Seven protons and eight neutrons in the 0g9/2 shell with an attraction in J = 2 pairs alone: bounds on the lowest I = 5/2, T = 1/2 level

Seven protons and eight neutrons occupy one j = 9/2 orbit, a finite basis of 20 states. In MeV,
H = −n₂,
where n_J counts the pairs of angular momentum J = 0, …, 9 (isospin 1 for even J, 0 for odd). The lowest level thus has as many J = 2 pairs as its quantum numbers permit. Bound E, the lowest of the 14 levels with total spin I = 5/2 and isospin T = 1/2.

Bounds are rounded outwards (lower ones down, upper ones up). Gaps and percentages come from the printed numbers.

⟨H⟩ depends only on the mean n_J ≥ 0, so minimizing it under any conditions that every state obeys bounds E from below. There are 15·14/2 = 105 pairs, so E ≥ 105·(−1) = −105. Written as a sum over pairs, T² fixes Y = n₀ + n₂ + n₄ + n₆ + n₈ at T(T + 1)/2 + 3·15·13/8 = 147/2. Likewise I² fixes X = 2 n₁ + 6 n₂ + 12 n₃ + 20 n₄ + 30 n₅ + 42 n₆ + 56 n₇ + 72 n₈ + 90 n₉ at I(I + 1) + 15·13·j(j + 1) = 35/4 + 19305/4 = 4835. These sum rules give −49.88, at n₂ ≈ 49.88, n₈ ≈ 23.62 and n₉ = 63/2.

The square of the rank-k multipole operator (k = 2, …, 9) can't be negative. Recoupled into pairs, it is G_k = 15 + 2 Σ R_k(J) n_J ≥ 0, with R_k(J) = −10(−1)^J{9/2 9/2 J; 9/2 9/2 k} (a 6j symbol). The isovector one (k ≥ 1) is G′_k = 45 + 2 (Σ_(J even) − 3 Σ_(J odd)) R_k(J) n_J ≥ 0. The five holes form pairs too. In a channel of w = 2J + 1 (singlet) or 3(2J + 1) (triplet) states, reordering the operators counts h_J = n_J + w(1 − 2·15/20) ≥ 0 of them, so n₀ ≥ 3/2, n₁ ≥ 3/2, n₂ ≥ 15/2, n₃ ≥ 7/2, n₄ ≥ 27/2, n₅ ≥ 11/2, n₆ ≥ 39/2, n₇ ≥ 15/2, n₈ ≥ 51/2 and n₉ ≥ 19/2. The SO(5) quasi-spin Casimir gives n₀ = [(15 − v)(11 − v)/4 + t(t + 1) − 3/4]/10 at seniority v and reduced isospin t. State counting allows (v, t) = (3, 3/2), (3, 1/2) and (5, 1/2), with n₀ = 27/10, 12/5 and 3/2, so n₀ ≤ 27/10.

Of these 28 inequalities the minimum violates 17. Each step imposes the violated one that raises the bound most. Only the closest runners-up are named, and bounds come from the unrounded minima.
1. G₉ = 15 − (92378 n₀ − 75582 n₁ + 50388 n₂ − 27132 n₃ + 11628 n₄ − 3876 n₅ + 969 n₆ − 171 n₇ + 19 n₈ − n₉)/46189 is −39.4 there. Imposing G₉ ≥ 0 gives E ≥ −32.87, at n₁ ≈ 12.7566, n₂ ≈ 32.8700, n₈ ≈ 40.6300 and n₉ ≈ 18.7434. In its place, G′₁ (which was −176) would give −33.40, G₆ (which was −37) would give −36.67 and G′₃ (which was −68) would give −38.81.
2. G′₉ = 45 − (92378 n₀ + 226746 n₁ + 50388 n₂ + 81396 n₃ + 11628 n₄ + 11628 n₅ + 969 n₆ + 513 n₇ + 19 n₈ + 3 n₉)/46189 is −53.5 there. Imposing G′₉ ≥ 0 gives E ≥ −20.61, at n₂ ≈ 20.61, n₃ ≈ 10.03, n₅ ≈ 19.16, n₈ ≈ 52.89 and n₉ ≈ 2.31. In its place, G₃ (which was −56) would give −24.17, G₆ (which was −20) would give −25.36 and n₄ ≥ 27/2 would give −25.78.
3. Imposing n₄ ≥ 27/2 gives E ≥ −17.50, at n₂ ≈ 17.49, n₃ ≈ 11.48, n₄ = 27/2, n₅ ≈ 9.00, n₈ ≈ 42.51 and n₉ ≈ 11.02. In its place, n₀ ≥ 3/2 would give −17.86.
4. Imposing n₀ ≥ 3/2 gives E ≥ −14.75, at n₀ = 3/2, n₂ ≈ 14.74, n₃ ≈ 11.27, n₄ = 27/2, n₅ ≈ 10.50, n₈ ≈ 43.76 and n₉ ≈ 9.73. In its place, n₆ ≥ 39/2 would give −17.13.
5. Imposing n₆ ≥ 39/2 gives E ≥ −14.38, at n₀ = 3/2, n₁ ≈ 0.368, n₂ ≈ 14.38, n₃ ≈ 11.74, n₄ = 27/2, n₆ = 39/2, n₈ ≈ 24.62 and n₉ ≈ 19.39. In its place, G₃ (which was −13) would give −14.53.
6. G′₁ = 45 − (198 n₀ − 570 n₁ + 174 n₂ − 450 n₃ + 118 n₄ − 234 n₅ + 30 n₆ + 78 n₇ − 90 n₈ + 486 n₉)/99 is −22.6 there. Imposing G′₁ ≥ 0 gives E ≥ −12.26, at n₀ = 3/2, n₂ ≈ 12.26, n₃ ≈ 7.67, n₄ = 27/2, n₅ ≈ 8.16, n₆ = 39/2, n₈ ≈ 26.74 and n₉ ≈ 15.67. In its place, n₈ ≥ 51/2 would give −13.50.
7. Imposing n₁ ≥ 3/2 gains nothing, but moves the minimum to n₀ = 3/2, n₁ = 3/2, n₂ ≈ 12.26, n₃ ≈ 2.93, n₄ = 27/2, n₅ ≈ 12.13, n₆ = 39/2, n₈ ≈ 26.74 and n₉ ≈ 14.95.
8. Imposing n₃ ≥ 7/2 gains nothing, but moves the minimum to n₀ = 3/2, n₁ = 3/2, n₂ ≈ 12.26, n₃ = 7/2, n₄ = 27/2, n₅ ≈ 7.84, n₆ = 39/2, n₇ ≈ 6.26, n₈ ≈ 26.74 and n₉ ≈ 12.41.
9. Imposing n₇ ≥ 15/2 gains nothing, but moves the minimum to n₀ = 3/2, n₁ ≈ 1.536, n₂ ≈ 12.259, n₃ = 7/2, n₄ = 27/2, n₅ ≈ 7.079, n₆ = 39/2, n₇ = 15/2, n₈ ≈ 26.741 and n₉ ≈ 11.885.
Now all 28 hold, and G′₉ and n₁ ≥ 3/2 are no longer tight. The linear program's multipliers give a certificate, in which no term after the first is negative in this sector. Using Σ n_J = 105,
H = −4315/352 + (26/33) h₄ + (12/11) h₀ + (5/11) h₆ + (3/32) G′₁ − (15/44) (Y − 147/2) + (1/88) (X − 4835) ≥ −4315/352.
Leaving out one group at a time, the linear program falls to −14.68 without the hole pairs and to −12.91 without the G′_k, and can spare seniority, the even-rank G_k or the odd-rank G_k.

Trial states in this sector bound E from above. One of greatest G₂, with n_J ≈ 1.91, 2.01, 9.85, 4.24, 14.96, 5.74, 19.81, 8.24, 26.97, 11.27, gives E ≤ −9.85. The best I = 5/2, T = 1/2 vector in 330 determinants (0.1 s), with n_J ≈ 1.52, 1.77, 10.64, 3.84, 14.25, 6.48, 19.95, 8.71, 27.13, 10.70, gives E ≤ −10.64. The best vector's excess of 1.62 MeV over −12.26 comes from the certificate's terms (multiplier times value in the unrounded state), led by (3/32)·8.45 for G′₁ (49%), (26/33)·0.751 for h₄ (37%) and (5/11)·0.450 for h₆ (13%).

For O of the form a†a†a† (T1) or a†a†a (T2), the three-body terms of O†O + OO† ≥ 0 cancel, which leaves 49 matrix conditions on the n_J, of size ≤ 10. Another minimum of the linear program violates 15, above all T2 at rank 9/2 and isospin 1/2. That one implies −67 n₀ + 249 n₁ − 52 n₂ + 84 n₃ − 14 n₄ + 19 n₅ + 4 n₆ + n₇ + 20 n₈ − 50 n₉ ≥ 0, where step 9 has −90, and this cut alone gains nothing. With all 49, a minimum (uncertified) has n_J ≈ 1.50, 2.15, 11.48, 3.60, 14.06, 6.29, 19.50, 7.70, 26.96, 11.75.
conditions | E ≥ | gap | time
sum rules | −49.88 | 1589% | <1 ms
linear program | −12.26 | 66% | 5 ms
+ T1 | −12.26 | 66% | 30 ms
+ T2 | −11.49 | 34% | 0.1 s
Gaps to the upper bound are shares of the 2.47 MeV of binding below −8.17, the mean energy of all T = 1/2 states. So −11.49 ≤ E ≤ −10.64 MeV, with the lower bound from the T2 row, whose own certificate isn't printed.

For 15 nucleons and I = 5/2, each isospin has its own value of Y, and so its own two lower bounds and upper bound:
T | levels | linear program | + T1, T2 | E ≤
1/2 | 14 | −12.26 | −11.49 | −10.64
3/2 | 9 | −12.63 | −11.35 | −9.76
5/2 | 2 | −11.24 | −10.71 | −10.19
The best trial state has T = 1/2, but these figures don't exclude T = 3/2 or 5/2 as the lowest.